(s + d)⊗h pseudo-Jahn–Teller model: lowest level of a sector

A level |s⟩ (σz = −1) and five degenerate levels |i⟩ (σz = +1) are mixed by five degenerate vibrations aᵢ. Their number of quanta, N = Σaᵢ†aᵢ, has no cut-off, and in units of one quantum
H = N + 0.25σz + 0.2Σᵢ(|s⟩⟨i| + |i⟩⟨s|)(aᵢ + aᵢ†).
Enclose the lowest energy E among the states that H connects to |s⟩ with no quanta.

Bounds are rounded outwards (lower ones down, upper ones up). Gaps, misses and percentage errors come from the printed numbers.

Rotations and reflections leave one state for each N: (Σaᵢ†²)ʲ on the starting state for N = 2j, and Σaᵢ†|i⟩⟨s| on that for N = 2j+1. Raising an |s⟩ state gives Σaᵢaᵢ† = N + 5 as the squared norm, and lowering it gives N. In this chain d(n) = ⟨n|H|n⟩ and β(n) = ⟨n−1|H|n⟩², counting sites from 0.
d(2j) = 2j − 0.25, β(2j) = 0.04(2j).
d(2j+1) = (2j+1) + 0.25 = 2j + 1.25, β(2j+1) = 0.04(2j+5).
Thus d = −0.25, 1.25, 1.75, 3.25, 3.75, 5.25, 5.75, 7.25, … and β = 0, 0.2, 0.08, 0.28, 0.16, 0.36, 0.24, 0.44, ….

For any weight q > 0, a link can lower the energy by at most qψ(n)² + (β/q)ψ(n−1)², by a completed square. So H ≥ diag R, with R(n) = d(n) − q(n) − β(n+1)/q(n+1) and q(0) = 0. The weights q(2j) = 2j and q(2j+1) = 0.32(2j+5) give
R(2j) = 2j − 0.25 − 2j − 0.125 = −0.375,
R(2j+1) = 2j + 1.25 − 0.32(2j+5) − 0.04 = 1.36j − 0.39.
So R = −0.375, −0.39, −0.375, 0.97, −0.375, … and E ≥ R(1) = −0.39.

Now keep sites 0 to 3 exact. For the tail, q(2j) = 0.5(2j) and q(2j+1) = 0.5(2j+5) give
R(2j) = 2j − 0.25 − 0.5(2j) − 0.08 = j − 0.33,
R(2j+1) = 2j + 1.25 − 0.5(2j+5) − 0.08 = j − 1.33.
Beyond site 3, R(n) ≥ R(5) = 0.67 ≥ x = −0.3762, so there the pivots of H − x, eliminated inwards by p(n) = d(n) − x − β(n+1)/p(n+1), are at least q(n). From q(4) = 2, rounding down:
p(3): 3.6262 − 0.16/2 → 3.5462
p(2): 2.1262 − 0.28/3.5462 → 2.0472
p(1): 1.6262 − 0.08/2.0472 → 1.5871
p(0): 0.1262 − 0.2/1.5871 → 0.0001
All are positive, so E ≥ −0.3762. The state ψ = (50, −14, 2) has Σψ² = 2700 and Σdψ² = −625 + 245 + 7 = −373, and the links subtract 2(700√0.2 + 28√0.08) ≥ 641.93, so ⟨H⟩ ≤ (−373 − 641.93)/2700 ≤ −0.3759.

The coupling lowers the level by S = d(0) − E ≈ 0.126. Each row is a separate certificate, whose pivots keep more digits than the worked ones.
last site kept | lower (pivots) | upper (chain cut there) | gap/S | time
1 | −0.3792 | −0.3732 | 0.048 | 3 ms
2 | −0.37603 | −0.37592 | 8.7e-4 | 3 ms
3 | −0.3760281 | −0.3760256 | 2.0e-5 | 2 ms
4 | −0.376026843 | −0.376026819 | 1.9e-7 | 3 ms

The bound −0.39 misses by 11% of S, of which 99.76% is ⟨R⟩ − R(1) and 0.24% the dropped squares. Uncertified, ⟨N⟩ ≈ 0.0764 and ⟨σz⟩ ≈ −0.853.

Second-order perturbation theory about site 0 gives −0.25 − 0.2/1.5 ≈ −0.38333, which is too low by 5.8% of S. Fourth order adds (0.2/1.5²)(0.2/1.5 − 0.08/2) ≈ 0.00830, and the sum, −0.37503, is too high by 0.79% of S.

With the couplings scaled by λ, new round weights, and the miss and S taken from each row's upper bound:
λ | bound from the least R | E | its miss/S
0.25 | −0.26000 | [−0.25831, −0.25830] | 20%
0.5 | −0.29000 | [−0.28284, −0.28283] | 22%
1.5 | −0.5500 | [−0.5176, −0.5175] | 12%
2 | −0.7500 | [−0.6954, −0.6953] | 12%
3 | −1.1500 | [−1.1256, −1.1255] | 2.8%